Zero-point energy of ²⁴Mg²⁷Al from local energies

The ²Π state of ²⁴Mg²⁷Al, not rotating and with electron spin ignored, is modelled in cm⁻¹ on the whole line by

H = −5.31 d²/dx² + V, V = 1719y² + 420y³ + 90y⁴, y = 1 − e⁻ˣ < 1.

Here x = 2(r − 2.897) for a bond length r in Å, and the reduced mass 12.698 u gives the kinetic coefficient K = 5.31. V was fitted to CCSD(T)/def2-TZVPP energies from 2.60 to 3.64 Å (rms error 0.8 cm⁻¹ about its unrounded minimum) and made to keep a single well outside that range; the rounded numbers define H.

Enclose the lowest eigenvalue E₀, and test the spectroscopic formulas for ²⁴Mg²⁷Al against it. All claims are about this model, not about experiment.

Bounds, including any figure marked "at least", are rounded outwards (lower ones down, upper ones up). Slacks and percentages come from the printed numbers.

Expanding, V = 1719(x² − 0.7557x³ + 0.2692x⁴ + …). Perturbation theory then gives levels Y₀₀ + ωₑ(v + ½) − ωₑxₑ(v + ½)², with ωₑ = 2√(5.31·1719) = 191.07998, ωₑxₑ = 3.54126 and Dunham's constant Y₀₀ = −0.12726.

A Morse curve D(y − η)² has levels (2v + 1)√(KD)(1 − η) − K(v + ½)². With D = 1243 and η = −0.0132, V minus that curve is about −0.2166 − 32.82y + 476y² + 420y³ + 90y⁴, which is at least −0.77 (lowest at y = 0.033). So

E₀ ≥ √(5.31·1243)·1.0132 − 5.31/4 − 0.77 ≥ 80.2.

For A = d/dx + W(y), H = K A†A + U with U = V − KW² + K(1 − y)dW/dy, so E₀ ≥ min U. A linear W repeats the Morse comparison. A term wy² in W would cancel the 420y³ at w ≈ 2.20, and keeps U bounded below for |w| < √(90/5.31) = 4.12. Take

W = −0.37744 + 17.936y + 2.19y²,
U ≈ 94.484 − 0.08747y − 3.707y² + 2.848y³ + 64.53y⁴.

U has minima 94.430 at y = −0.181 and 94.429 at y = 0.160, so E₀ ≥ 94.42. That removes 99% of the Morse bound's slack. It is still 0.11 under the best upper bound below, 94.531343. In an uncertified grid solution the discarded K⟨A†A⟩ accounts for 0.00038 cm⁻¹, and the rest is the mean of U above the bound.

From above, take φ = exp(−17.63x − 17.95e⁻ˣ). Integrating by parts, 35.9⟨yⁿ⁺¹⟩ = (0.64 − n)⟨yⁿ⟩ + n⟨yⁿ⁻¹⟩, so ⟨y⟩ = 0.01783, ⟨y²⟩ = 0.0276764, ⟨y³⟩ = −5.53×10⁻⁵ and ⟨y⁴⟩ = 0.002316. The kinetic energy is 5.31·17.63/2, and

E₀ ≤ ⟨H⟩ ≈ 46.8077 + 47.5757 − 0.0232 + 0.2085, at most 94.569.

The local energy Hφ/φ ≈ 94.77 − 34.31y + 8.105y² + 420y³ + 90y⁴ has variance σ² = 21.934. Also V ≥ 1270(y + 0.04)² − 7.3, which puts E₁ above 236.9. Temple's inequality, E₀ ≥ ⟨H⟩ − σ²/(E₁ − ⟨H⟩), then lowers ⟨H⟩ by 21.934/(236.9 − 94.569) ≈ 0.1541, to E₀ ≥ 94.414.

Now multiply φ by a polynomial F(y). Any positive ψ gives Barta's bound E₀ ≥ min Hψ/ψ, which is the factorization with W = −ψ′/ψ; a linear program chooses F for it. Temple's bound uses the F of lowest energy (Ritz's). Each slack is the distance below 94.531343, relative to the anharmonic shift |E₀ − ωₑ/2| = 1.01.

degree ≤ | Barta | slack | Temple | slack | Ritz (upper) | time
0 | −4188.7 | 424000% | 94.414 | 12% | 94.569 | 200 ms
2 | −1403.2 | 148000% | 94.431 | 9.9% | 94.567 | 400 ms
4 | −53.6 | 14700% | 94.5290 | 0.23% | 94.53172 | 500 ms
6 | 94.41 | 12% | 94.531339 | 0.00040% | 94.531344 | 600 ms
8 | 94.518 | 1.3% | 94.531341 | 0.00020% | 94.531343 | 1.1 s

Barta's certificate for degree ≤ 6 is F = 1 + 0.0594y + 0.041y² − 0.71y³ − 0.61y⁴ − 0.2y⁵ + 0.42y⁶. Its local energy dips to 446 at y = −3.132, 94.435 at y = −0.416, 94.418 at y = −0.081 and 94.418 at y = 0.193, while φ has an rms width of 0.17 in y. Sturm's theorem shows that neither F nor (H − 94.41)(Fφ)/φ has a root with y ≤ 1.

Barta's bound passes Temple's for φ alone at degree 8. For ²⁴Mg²⁷Al the best enclosure is 94.531341 ≤ E₀ ≤ 94.531343 cm⁻¹. Hence ωₑ/2 = 95.54 is too high by at least 1.0, ωₑ/2 − ωₑxₑ/4 = 94.655 is too high by at least 0.12 and ωₑ/2 − ωₑxₑ/4 + Y₀₀ = 94.52742 is too low by at least 0.0039.

Gaps and ratios use the printed bounds unless stated. Intermediate decimals and uncertified values are each rounded from full precision. The final lower bound is the table's at degree 8, and the worked certificates are lower rungs.